12 repelling beads joined by 11 springs into a tree

Classical beads a to l move in three dimensions. Each of the springs ab, bc, cd, cf, ch, cj, ck, cl, de, fg, hi has the energy r²/2, and each of the 66 pairs of beads adds 1/r, r being their distance. Springs can cross. Enclose the lowest energy E₀.

Bounds are rounded outwards (lower ones down, upper ones up), the best c down, and energies in other dimensions up. Unless stated otherwise, gaps come from the printed bounds, and shares of the gap are rounded so that they add up.

For any w > 0, 1/r ≥ m(w) − wr²/2 with m = (3/2)w^(1/3), and equality at w = 1/r³. Giving each pair a weight w leaves Σ m(w) plus a quadratic form in the positions, with the matrix Ω = L − L(w), where L is the springs' graph Laplacian and L(w) that of the weights. So Ω ⪰ 0 proves E₀ ≥ Σ m(w).

Equal weights. The degrees are 1, 2, 7, 2, 1, 2, 1, 2, 1, 1, 1, 1, and det(λ − L) = λ(λ − 1)²(λ² − 3λ + 1)³(λ³ − 11λ² + 25λ − 12). Its lowest nonzero root, 0.382, must cover the eigenvalue 12w of L(w), so w = 0.03183 (rounded down) and E₀ ≥ 31.37.

Paths. There are 11, 25, 24, 6 pairs at graph distances D = 1, 2, 3, 4. Try w = c/D³. By Cauchy–Schwarz a pair's r² is at most D times the sum of r² along a shortest path, so it loads each spring there by c/D², shared equally among such paths. The loads, divided by c, are
bc cd cf ch: 1 + 7/4 + 9/9 + 3/16 = 3.9375
cj ck cl: 1 + 6/4 + 4/9 = 2.9444
ab de fg hi: 1 + 1/4 + 6/9 + 3/16 = 2.1042
Loads up to 1 keep Ω ⪰ 0, so c ≈ 0.2540. The unrounded c gives m ≈ 0.9499, 0.4750, 0.3166, 0.2375 and E₀ ≥ 31.34. Testing Ω directly allows c = 0.3797, for 35.84.

Free weights. E is convex in the Gram matrix of the beads, so its minimum in 11 dimensions is easy to find, and its unrounded distances give the best w, here rounded down.
pairs | D | r | w | m | r in 3D
ab de fg hi | 1 | 1.252 | 0.509 | 1.1977 | 1.26
bc cd cf ch | 1 | 1.777 | 0.178 | 0.8438 | 1.81–1.87
cj ck cl | 1 | 1.437 | 0.337 | 1.0438 | 1.39
ac ce cg ci | 2 | 3.029 | 0.0359 | 0.4948 | 3.07–3.14
bd bf bh df dh fh | 2 | 2.810 | 0.045 | 0.5335 | 2.64–3.24
bj bk bl dj dk dl fj fk fl hj hk hl | 2 | 2.414 | 0.071 | 0.6211 | 1.96–3.17
jk jl kl | 2 | 2.191 | 0.095 | 0.6844 | 2.29
ad af ah be bg bi dg di ef eh fi gh | 3 | 3.881 | 0.0171 | 0.3864 | 3.67–4.39
aj ak al ej ek el gj gk gl ij ik il | 3 | 3.498 | 0.0233 | 0.4284 | 3.01–4.43
ae ag ai eg ei gi | 4 | 4.801 | 0.00903 | 0.3124 | 4.51–5.43
Ω has the diagonal 0.307, 0.914, 5.133, 0.914, 0.307, 0.914, 0.307, 0.914, 0.307, 0.096, 0.096, 0.096, and exact elimination finds only the positive pivots 0.307, 0.128, 0.560, 0.598, 0.001, 0.454, 0.0009, 0.05, 0.0005, 0.0005, 0.0004. So E₀ ≥ 37.63. Weights of 14 digits (0.01 s) give 37.65, and with the best of 150 descents in 3D,
37.65 ≤ E₀ ≤ 38.27.

Relative to the upper bound, the gap is 18% with equal weights, 18% with paths, 6.3% with the best c and 1.6% with free weights. The relaxed optimum spans 6 dimensions (numerically), with Σx² = 15.5, 15.5, 15.5, 3.72, 2.40, 2.40 along its principal axes. The trial has Σx² = 24.6, 16.3, 16.3. Of the gap, from unrounded values, 0.3% is the quadratic form Ω, and the tangents lose 99.7%, led by the rows of bj (56.6%), aj (24.6%) and ad (6.9%). The best energies found in 1D (51.09) and in 2D (39.51) obey the same bound.